Three electrons on a sphere around a monopole

Three electrons move on a continuous sphere of radius R = 5 bohr, pierced evenly by four flux quanta (all Landau levels, no Zeeman term). In units of R and ħ²/mR², and with kinetic momenta π, H = Σ½πᵢ² + ΣV over three pairs, with V = 5/r along the chord r. E is the lowest level with S = 1/2, L = 5.

Bounds are rounded outwards (lower ones down, upper ones up). Gaps come from the printed numbers.

Shells l = 2, 3, 4, 5, … have energies 1, 4, 8, 13, … This symmetry first occurs in the configuration (2)³, and has 1, 3, 4, 4, 2, 10, 5, … multiplets at kinetic energies 3, 6, 9, 10, 12, 13, 15, … So r ≤ 2 gives E ≥ 3 + 3 × 2.5 = 10.5.

In Legendre polynomials 1/r = ΣPₖ and r = 4/3 − (4/5)P₁ − (4/21)P₂ − (4/45)P₃ − (4/77)P₄ − … By exchange symmetry and angular momentum J, that state and the first of some other symmetries have these numbers of pairs.
pair | J | ⟨1/r⟩ = ⟨P₀⟩ + ⟨P₁⟩ + … | ⟨r⟩ | S = 1/2, L = 5 | S = 1/2, L = 4 | S = 3/2, L = 3 | S = 1/2, L = 3
(2)², antisymmetric | 1 | 1 − 5/9 + 1/7 + 0 − 1/189 = 110/189 | 520/297 | 0 | 0 | 3/5 | 6/5
(2)², antisymmetric | 3 | 1 + 0 − 8/49 − 5/196 − 1/1764 = 715/882 | 2210/1617 | 3/2 | 3/2 | 12/5 | 3/10
(2)², symmetric | 2 | 1 − 1/3 − 3/49 + 2/49 + 1/441 = 286/441 | 2600/1617 | 0 | 5/7 | 0 | 3/7
(2)², symmetric | 4 | 1 + 4/9 + 4/49 + 1/196 + 1/15876 ≈ 1.53124 | 0.961772 | 3/2 | 11/14 | 0 | 15/14
For S = 1/2, L = 5, first order is 3 + 5 × (1.21599 + 2.29686), so E ≤ 20.565. Bazley's V ≥ Π(ΠV⁻¹Π)⁻¹Π, with Π projecting on this configuration, puts 1/⟨r⟩ for ⟨1/r⟩, giving 3 + 5 × (1.09751 + 1.55962) ≈ 16.286, but the untouched levels start at 6, so only that much is proved.

Projecting V + c on all products under a kinetic cut leaves the others above cut − 3c. For example 1/(V + 8.7) ≈ 0.0774 − 0.0190P₁ − 0.0117P₂ − 0.00794P₃ − … Against Rayleigh–Ritz there, relative to the Coulomb shift 12.7:
cut | multiplets | c | lower | upper | gap | time
9 | 4 | 0 | 9.000 | 16.496 | 59% | 8 ms
13 | 14 | 0 | 13.000 | 15.823 | 22% | 20 ms
16 | 29 | 0 | 15.694 | 15.757 | 0.50% | 40 ms
22 | 68 | 2 | 15.707 | 15.738 | 0.24% | 0.12 s
30 | 138 | 4.7 | 15.712 | 15.731 | 0.15% | 0.21 s
42 | 280 | 8.7 | 15.716 | 15.728 | 0.094% | 1.9 s
At the last cut c = 0 would give 15.712. Altogether 15.716 ≤ E ≤ 15.728. In the trial state's main configurations, the projected (and trial) state has weight 0.491 (0.482) in (2)³, 0.433 (0.438) in (2)²(3), 0.034 (0.036) in (2)(3)², 0.031 (0.032) in (2)²(4) and 0.006 (0.006) in (3)³, and its pairs average P₁ ≈ −0.165 (−0.166), P₂ ≈ −0.129 (−0.130) and P₃ ≈ 0.010 (0.010).

The same method encloses those other symmetries' lowest levels.
symmetry | first in | first order | lowest level | against E
S = 1/2, L = 4 | (2)³ | 3 + 5 × (1.21599 + 0.46323 + 1.20312) ≈ 17.412 | [14.613, 14.624] | 1.092 to 1.115 below
S = 3/2, L = 3 | (2)³ | 3 + 5 × (0.34921 + 1.94558) ≈ 14.474 | [13.6915, 13.6939] | 2.0221 to 2.0365 below
S = 1/2, L = 3 | (2)³ | 3 + 5 × (0.69841 + 0.24320 + 0.27794 + 1.64061) ≈ 17.301 | [14.404, 14.421] | 1.295 to 1.324 below